Ising model on the bcc lattice, with J₁, J₃ and Y

The infinite bcc lattice consists of the integer points (x, y, z) with all three coordinates even or all odd, with metric R² = x² + y² + z². Each site has a spin σ = ±1, and H = Σ J σᵢσⱼ + Σ Y σᵢσⱼσₖσₗ, counting each pair once, with couplings labelled by symmetry class. Y acts on every image of the tetrahedron (0,0,0), (2,0,0), (0,2,0), (1,1,1) (24 per site).

class | R² | example | pairs per site
1 | 3 | (0,0,0) to (1,1,1) | 4
3 | 8 | (0,0,0) to (2,2,0) | 6

Bound the ground-state energy per site, E₀, for (J₁, J₃, Y) = (6, 6, 1), (−4, 2, 1), (4, 3, −1), (4, −1, −1) and (−8, −1, 1).

With spatial averages C = ⟨σᵢσⱼ⟩ and U = ⟨σᵢσⱼσₖσₗ⟩, the energy per site is E = 4J₁C₁ + 6J₃C₃ + 24YU. An inequality that holds in every state of a small cluster can be averaged over all the cluster's symmetry images. That makes it a linear constraint on these moments in any configuration, periodic or not. Below, a, b, c, … are the values on a cluster's sites, in order, and brackets give the classes of their pairs. Each step adds a constraint that the last optimum violates, and minimizes E again. The steps were picked from a wider search, with the final certificate known.

For (6, 6, 1), E = 24C₁ + 36C₃ + 24U. Term by term, E ≥ −84 at the moments (C₁, C₃, U) = (−1, −1, −1).
On the triangle a (0,0,0), b (2,2,0), c (1,1,1) [ac, bc in class 1; ab in 3], ⟨(a+b+c)²⟩ = 3 + 4C₁ + 2C₃ ≥ 1, as the sum is odd, so L₁ = 1 + 2C₁ + C₃ ≥ 0. It was −2 at the last optimum; now linear programming gives E ≥ −60 at (0, −1, −1).
On the equilateral triangle a (2,0,0), b (0,2,0), c (0,0,2) [all pairs in class 3], (a+b+c)² ≥ 1 gives L₂ = 1 + 3C₃ ≥ 0. It was −2; now E ≥ −44 at (−1/3, −1/3, −1).
On the tetrahedron a (0,0,0), b (2,0,0), c (0,2,0), d (1,1,1), add these lines, whose means follow the arrows:
  ad → C₁
  bc → C₃
  abcd → U
Over 2⁴ states the least sum is −1, so L₃ = 1 + C₁ + C₃ + U ≥ 0. It was −2/3; now E ≥ −28 at (−1/3, −1/3, −1/3).
On the centred tetrahedron a (0,0,0), b (2,2,0), c (1,1,1), d (2,0,2), e (0,2,2) [ac, bc, cd, ce in 1; ab, ad, ae, bd, be, de in 3], ⟨(a+b+c+d+e)²⟩ = 5 + 8C₁ + 12C₃ ≥ 1, so L₄ = 1 + 2C₁ + 3C₃ ≥ 0. It was −2/3, but (0, −1/3, −2/3) still reaches −28.
On a (0,0,0), b (2,0,0), c (0,2,0), d (1,1,1), e (0,0,2), add:
  ad → C₁
  bc + be + ce → 3C₃
  abcd + abde + acde → 3U
Over 2⁵ states the least sum is −1, so L₅ = 1 + C₁ + 3C₃ + 3U ≥ 0. It was −2; now E ≥ −16 at (−1/2, 0, −1/6).
The certificate is E + 16 = 6L₁ + 2L₄ + 8L₅, in which no term is negative. From above, a search of periodic cells suggests σ = −1 only where 3x − z ≡ 0, 2 mod 8 (4-site cell). Per cell 12 of 16 and 12 of 24 pairs are antiparallel, which matches the optimum, so E₀ = −16.
Relative to the ordering energy (a uniformly random configuration’s energy minus this one’s), 16, the gap went 425%, 275%, 175%, 75%, 75%, 0, and dropping one constraint reopens it to 25% (L₁), 8.3% (L₄) or 75% (L₅). For general couplings the multipliers are 3J₁ − 3J₃ + 6Y on L₁, 3J₃ − J₁ − 10Y on L₄ and 8Y on L₅. Varying J₃ alone, the proof holds for 16/3 ≤ J₃ ≤ 8. Below 16/3 the structure is beaten by σ = −1 only where x ≡ 0 mod 2 (2-site cell, B2 order), with moments (−1, 1, −1).

For (−4, 2, 1), E = −16C₁ + 12C₃ + 24U. With L₁ to L₅, E ≥ −36 at (1, 1/3, −1).
On the sites of L₁, (a+b−c)² ≥ 1 gives L₆ = 1 − 2C₁ + C₃ ≥ 0. It was −2/3; now E ≥ −212/7 at (5/7, 3/7, −1).
On the sites of L₃, add:
  −ad → −C₁
  −bc → −C₃
  abcd → U
Over 2⁴ states the least sum is −1, so L₇ = 1 − C₁ − C₃ + U ≥ 0. It was −8/7; now E ≥ −20 at (1/2, 0, −1/2).
On a (0,0,0), b (2,0,0), c (0,2,0), d (1,−1,1), e (−1,1,1), f (1,1,1), g (0,0,2), k (2,2,2), add:
  −(ad + ae + af + bd + ce) − 2(bf + cf + dg + eg + fk) − 3fg → −18C₁
  2(bg + bk + cg + ck + gk) + bc + de → 12C₃
  df + ef − (ab + ac) → 0, in a further class 2, with R² = 4
  abcf + abdg + abfg + aceg + acfg + defg → 6U
Over 2⁸ states the least sum is −8, so L₈ = 4 − 9C₁ + 6C₃ + 3U ≥ 0. It was −2; now E ≥ −52/3 at (1/3, 1/9, −5/9).
On a (0,−2,0), b (−2,0,0), c (0,0,0), d (2,0,0), e (0,2,0), f (−1,−1,1), g (1,−1,1), k (−1,1,1), l (1,1,1), m (0,0,2), add:
  cf + cg + ck + cl − 2(af + ag + bf + bk + dg + dl + ek + el + fm + gm + km + lm) → −20C₁
  2(am + bm + dm + em + fl + gk) → 12C₃
  2(fg + fk + gl + kl) − 2(ac + bc + cd + ce) → 0, in class 2
  4(fgkm + fglm + fklm + gklm) + 3(cfgk + cfgl + cfkl + cgkl) + 2(abcf + acdg + acfm + acgm + bcek + bcfm + bckm + cdel + cdgm + cdlm + cekm + celm) → 52U
Over 2¹⁰ states the least sum is −20, so L₉ = 5 − 5C₁ + 3C₃ + 13U ≥ 0. It was −32/9; now E ≥ −12 at (1/4, −1/6, −1/4).
The certificate is E + 12 = (1/2)L₅ + L₈ + (3/2)L₉. Take σ = −1 only at (0,0,0), (0,2,0), (2,2,0), (0,0,2), with periods (1,1,1), (−1,3,−1), (4,0,−4) (8-site cell). Per cell 12 of 32 and 28 of 48 pairs are antiparallel, which matches the optimum, so E₀ = −12.
Relative to the ordering energy, 12, the gap went 200%, 152%, 67%, 44%, 0, and dropping one constraint reopens it to 2.6% (L₅), 12% (L₈) or 44% (L₉). The simpler choice of σ = +1 only where x − 4y + z ≡ 0 mod 12 (6-site cell) has moments (1/3, 4/9, −2/9), so the certificate's nonzero terms are L₅ = 2, L₈ = 3 and L₉ = 16/9, and it lies (1/2)·2 + 3 + (3/2)·(16/9) = 20/3 above the lower bound.

For (4, 3, −1), E = 16C₁ + 18C₃ − 24U. With L₁ to L₉, E ≥ −32 at (−1/2, 0, 1).
On the sites of L₃, add:
  ad → C₁
  −bc → −C₃
  −abcd → −U
Over 2⁴ states the least sum is −1, so L₁₀ = 1 + C₁ − C₃ − U ≥ 0. It was −1/2; now E ≥ −154/5 at (−1/5, −1/5, 1).
On the sites of L₅, add:
  −ad → −C₁
  bc + be + ce → 3C₃
  −(abcd + abde + acde) → −3U
Over 2⁵ states the least sum is −1, so L₁₁ = 1 − C₁ + 3C₃ − 3U ≥ 0. It was −12/5; now E ≥ −20 at (−1/2, 0, 1/2).
On the sites of L₉, add:
  2(af + ag + bf + bk + dg + dl + ek + el + fm + gm + km + lm) − (cf + cg + ck + cl) → 20C₁
  2(am + bm + dm + em + fl + gk) → 12C₃
  2(fg + fk + gl + kl) − 2(ac + bc + cd + ce) → 0, in class 2
  −2(abcf + acdg + acfm + acgm + bcek + bcfm + bckm + cdel + cdgm + cdlm + cekm + celm) − 3(cfgk + cfgl + cfkl + cgkl) − 4(fgkm + fglm + fklm + gklm) → −52U
Over 2¹⁰ states the least sum is −20, so L₁₂ = 5 + 5C₁ + 3C₃ − 13U ≥ 0. It was −4; now E ≥ −13 at (−1/4, −1/6, 1/4).
The certificate is E + 13 = (23/6)L₄ + (5/12)L₁₁ + (7/4)L₁₂. Take σ = −1 only at (0,0,0), (2,0,0), (0,0,2), (0,0,4), with periods (3,−1,1), (1,1,3), (2,2,−2) (8-site cell). Per cell 20 of 32 and 28 of 48 pairs are antiparallel, which matches the optimum, so E₀ = −13.
Relative to the ordering energy, 13, the gap went 146%, 137%, 54%, 0, and dropping one constraint reopens it to 16% (L₄), 3.0% (L₁₁) or 54% (L₁₂). As C₁ = −1/4 + (5/24)L₄ − (13/48)L₁₁ + (1/16)L₁₂, any configuration within ε of E₀ has −1/4 − (13/20)ε ≤ C₁ ≤ −1/4 + (5/92)ε.

For (4, −1, −1), E = 16C₁ − 6C₃ − 24U. With L₁ to L₁₂, E ≥ −78/5 at (−3/5, 1/5, 1/5).
On a (1,1,−1), b (0,0,0), c (2,0,0), d (0,2,0), e (1,1,1), add:
  3(ac + ad + ce + de) + ab + be → 14C₁
  2cd → 2C₃
  4ae − 2(bc + bd) → 0, in class 2
  −3(abcd + bcde) → −6U
Over 2⁵ states the least sum is −6, so L₁₃ = 3 + 7C₁ + C₃ − 3U ≥ 0. It was −8/5; now E ≥ −46/3 at (−1/3, 1/3, 1/3).
On a (0,0,0), b (2,0,0), c (0,2,0), d (2,2,0), e (1,−1,1), f (−1,1,1), g (1,1,1), k (3,1,1), l (1,3,1), m (0,0,2), o (2,0,2), p (0,2,2), r (2,2,2), add:
  5(ag + bg + cg + dg + gm + go + gp + gr) + 3(ae + af + be + bk + cf + cl + dk + dl + em + eo + fm + fp + ko + kr + lp + lr) → 88C₁
  2(ad + bc + mr + op) − 2(ao + ap + bm + br + cm + cr + do + dp) → −8C₃
  abcg + abdg + acdg + bcdg + gmop + gmor + gmpr + gopr − 3(abem + abeo + acfm + acfp + aemo + afmp + bdko + bdkr + bemo + bkor + cdlp + cdlr + cfmp + clpr + dkor + dlpr) − 4(abgm + abgo + acgm + acgp + agmo + agmp + bdgo + bdgr + bgmo + bgor + cdgp + cdgr + cgmp + cgpr + dgor + dgpr) − 6(aefg + begk + cfgl + dgkl + efgm + egko + fglp + gklr) → −152U
Over 2¹³ states the least sum is −72, so L₁₄ = 9 + 11C₁ − C₃ − 19U ≥ 0. It was −4/3; now E ≥ −14 at (−5/13, 5/13, 3/13).
The certificate is E + 14 = 5L₁₀ + L₁₄. Take σ = +1 everywhere. Per cell 0 of 4 and 0 of 6 pairs are antiparallel, and the moments are (1, 1, 1), so E₀ = −14.
Relative to the ordering energy, 14, the gap went 11%, 9.5%, 0, and dropping one constraint reopens it to 23% (L₁₀) or 9.5% (L₁₄).

For (−8, −1, 1), E = −32C₁ − 6C₃ + 24U. With L₁ to L₁₄, E ≥ −502/21 at (11/21, 5/21, −5/21).
On the sites of L₁₃, add:
  −(ab + be) − 3(ac + ad + ce + de) → −14C₁
  2cd → 2C₃
  4ae − 2(bc + bd) → 0, in class 2
  3(abcd + bcde) → 6U
Over 2⁵ states the least sum is −6, so L₁₅ = 3 − 7C₁ + C₃ + 3U ≥ 0. It was −8/7; now E ≥ −62/3 at (1/3, 1/3, −1/3).
On a (1,1,−1), b (0,0,0), c (2,0,0), d (0,2,0), e (2,2,0), f (1,−1,1), g (−1,1,1), k (1,1,1), l (3,1,1), m (1,3,1), o (0,0,2), p (2,0,2), r (0,2,2), s (2,2,2), t (1,1,3), add:
  −6(ab + ac + ad + ae + bf + bg + cf + cl + dg + dm + el + em + fo + fp + go + gr + lp + ls + mr + ms + ot + pt + rt + st) − 11(bk + ck + dk + ek + ko + kp + kr + ks) → −232C₁
  2(be + bp + br + cd + co + cs + do + ds + ep + er + os + pr) → 24C₃
  4(abfk + abgk + acfk + ackl + adgk + adkm + aekl + aekm + bfgk + cfkl + dgkm + eklm + fgko + fklp + fkot + fkpt + gkmr + gkot + gkrt + klms + klpt + klst + kmrt + kmst) + 2(abcd + abce + abde + acde + bcfo + bcfp + bdgo + bdgr + bfop + bgor + celp + cels + cfop + clps + demr + dems + dgor + dmrs + elps + emrs + oprt + opst + orst + prst) + bcdk + bcek + bcko + bckp + bdek + bdko + bdkr + bkop + bkor + cdek + cekp + ceks + ckop + ckps + dekr + deks + dkor + dkrs + ekps + ekrs + kopr + kops + kors + kprs → 168U
Over 2¹⁵ states the least sum is −104, so L₁₆ = 13 − 29C₁ + 3C₃ + 21U ≥ 0. It was −8/3; now E ≥ −19 at (1/2, 1/2, 0).
The certificate is E + 19 = (69/8)L₇ + (3/4)L₁₅ + (5/8)L₁₆. Take σ = −1 only at (0,0,0), with periods (2,2,2), (2,−2,2), (−2,2,2) (8-site cell). Per cell 8 of 32 and 12 of 48 pairs are antiparallel, which matches the optimum, so E₀ = −19.
Relative to the ordering energy, 19, the gap went 26%, 8.8%, 0, and dropping one constraint reopens it to 27% (L₇), 3.2% (L₁₅) or 8.8% (L₁₆). For general couplings the multipliers are (−6J₁ − 45J₃ − 24Y)/8 on L₇, (−6J₁ − 3J₃ − 48Y)/4 on L₁₅ and (2J₁ + 3J₃ + 24Y)/8 on L₁₆. Varying Y alone, the proof holds for 19/24 ≤ Y ≤ 17/16. Below 19/24 the structure is beaten by σ = +1 everywhere, with moments (1, 1, 1). Above 17/16 it is beaten by σ = +1 only where x − 4y + z ≡ 0 mod 12 (6-site cell), with moments (1/3, 4/9, −2/9).

The searches whose results were kept took 5 s.